Relaxation rate of a kinetically constrained three-state chain

In equilibrium the sites of an infinite chain independently hold 0, 1 or 2, with probabilities 1/3, 1/3 and 1/3. Site i is redrawn at rate 1 in the surroundings 0·0, 0·1, 0·2, 1·1, 2·1, 2·2 and at rate 2 in the surroundings 2·0 (the dot is site i), and is frozen otherwise. Bound the generator's gap Δ.

All bounds are rounded outwards (lower ones down, upper ones up). The percentage width comes from the printed bounds, as does the percentage after “at least”, which is rounded down.

Minus the generator is H = Σhᵢ, where hᵢ = g(1 − average over site i), and the rate g depends on the context, which is written with a dot for that site. A site with 1 on its right is always mobile, so that string can spread to free any site, and only constants are invariant.

On 2 free sites (in parentheses) between fixed ones, the slowest blocks of H are
1(00,01,02,10,11,12,20,21,22)1: [[2,−1,−1,0,0,0,0,0,0], [−1,4,−1,0,−1,0,0,−1,0], [−1,−1,2,0,0,0,0,0,0], [0,0,0,2,−1,−1,0,0,0], [0,−1,0,−1,4,−1,0,−1,0], [0,0,0,−1,−1,2,0,0,0], [0,0,0,0,0,0,2,−1,−1], [0,−1,0,0,−1,0,−1,4,−1], [0,0,0,0,0,0,−1,−1,2]]/3, characteristic polynomial x(x − 1)⁴(3x² − 6x + 1)², eigenvalues 0, (3 − √6)/3 (×2), 1 (×4), (3 + √6)/3 (×2)
1(00,01,02,11,20,21,22)2: [[2,−1,−1,0,0,0,0], [−1,4,−1,−1,0,−1,0], [−1,−1,2,0,0,0,0], [0,−1,0,2,0,−1,0], [0,0,0,0,2,−1,−1], [0,−1,0,−1,−1,4,−1], [0,0,0,0,−1,−1,2]]/3, characteristic polynomial x(x − 1)²(3x² − 6x + 1)(9x² − 18x + 7), eigenvalues 0, (3 − √6)/3, (3 − √2)/3, 1 (×2), (3 + √2)/3, …

A short certificate, checked exactly, is M = 0.15{h₁,h₂} + 0.5{h₂,h₃} + 0.35{h₃,h₄} + 0.5{h₁,h₃} + 0.5{h₂,h₄} + {h₁,h₄} + ΣᵢΣ_P aᵢ(P) g(P) Pᵢ ≥ 0, where h = Σg(P) P, with one projector P for each context:
context | g | a₁, a₂, a₃, a₄ | g − Σa
0·0 | 1 | 0.05, 0.15, 0.4, 0.16 | 0.24
0·1 | 1 | 0.05, 0.36, 0.35, 0 | 0.24
0·2 | 1 | 0, 0.2, 0.4, 0.16 | 0.24
1·1 | 1 | 0.1, 0.45, 0.2, 0.01 | 0.24
2·0 | 2 | 0.1, 0.45, 0.8, 0.41 | 0.24
2·1 | 1 | 0.05, 0.35, 0.35, 0.01 | 0.24
2·2 | 1 | 0, 0.2, 0.38, 0.18 | 0.24
The anticommutators have total weight 1 at each distance up to 3, as in H², and farther terms commute and have products ≥ 0. So the translates of M add up to at most H² − 0.24H, and Δ ≥ 0.24.

Upper bounds. A test function Σₓe^(ikx)uₓ gives Δ ≤ f/S, its Dirichlet form over its variance, per site. Below, [w] is 1 where the string w occurs and 0 elsewhere. For u = [12] at k = π, f sums probability × rate × |change|² over one direction of each move that contributes: 0(1→0)2 1/27 × 1/3 × 1; 0(2→1)2 1/27 × 1/3 × 1; 1(2→0)1 1/27 × 1/3 × 1; 1(2→1)1 1/27 × 1/3 × 1; 2(1→0)2 1/27 × 1/3 × 1; 2(2→1)2 1/27 × 1/3 × 1. S is the Fourier sum of the covariances at all distances. The best few distinct bounds from each length of string, with k the best multiple of π/2 or π/3 for each u:
u | mean | covariance at distance 0, 1, … | k | S | f | Δ ≤
[0] | 1/3 | 2/9 | 0 | 2/9 | 16/81 | 8/9
[10] | 1/9 | 8/81, −1/81 | π | 10/81 | 8/81 | 4/5
[12] | 1/9 | 8/81, −1/81 | π | 10/81 | 2/27 | 3/5
[100] | 1/27 | 26/729, −1/729, −1/729 | π | 26/729 | 34/729 | 17/13
[110] | 1/27 | 26/729, −1/729, −1/729 | π | 26/729 | 22/729 | 11/13
Optimizing u on 1, 2, 3, 4, 5 sites (2, 6, 18, 54, 162 parameters, 0.1 s) gives Δ ≤ 8/9, 0.443, 0.314, 0.3041, 0.3035 at k = 0, π, π, π, π.

Lower bounds. Let εₘ be the least nonzero level of m consecutive terms with the worst fixed boundary. Terms more than 1 apart commute, so their products are ≥ 0, and ‖h‖ ≤ 2. Squaring the block and adding its translates, as Knabe did, then gives Δ ≥ (mεₘ − 2)/(m − 1), which no length below makes positive. More flexibly, a semidefinite program makes Σᵢⱼhᵢhⱼ/(m − |i − j|) − γΣhᵢ/m + Y⊗1 − 1⊗Y ≥ 0 on the block, where Y acts on the excited states of m − 1 terms, within each class of strings that they connect. Over all translates Y cancels and only distant products are missing, so H² ≥ γH and Δ ≥ γ.
m | largest matrix | εₘ ≥ | that boundary | unknowns in Y | γ | seconds
2 | 9 | 0.1835 | 1…1 | 21 | fails (≈ −0.52) | 0.03
3 | 27 | 0.0493 | 1…2 | 294 | 0.128 | 0.1
4 | 81 | 0.0594 | 1…2 | 3159 | 0.3002 | 9.7
5 | 243 | 0.0608 | 1…2 | – | not run | 0.3

What mattered at m = 3. Each version of that inequality is limited by a worst block state (uncertified), whose products at distance 0, 1, … add up to about the best γ, in units of its energy. With Y = 0 it has 36, 52, 12% of its energy on successive terms, whereas Y forces equal shares.
version | % of its energy in the leading contexts | products by distance | γ
Y = 0 | 1·1: 68, 0·1: 9, 2·1: 9, 2·0: 8, the rest: 6 | 1.078, −1.530, ≈0 | none
no products beyond distance 1 | 1·1: 95, 0·1: 2, 2·1: 2, the rest: 1 | 1.003, −1.424 | none
full | 1·1: 40, 2·1: 13, 0·1: 13, 0·2: 10, the rest: 24 | 1.068, −1.058, 0.119 | 0.128

So 0.3002 ≤ Δ ≤ 0.3035, a width of 1.1% of the upper bound. The level ε₅ ≤ 0.0609, with 28, 51, 19, 2, <1% of its energy on successive terms, lies at least 79% below Δ: the ends put it inside the bulk gap.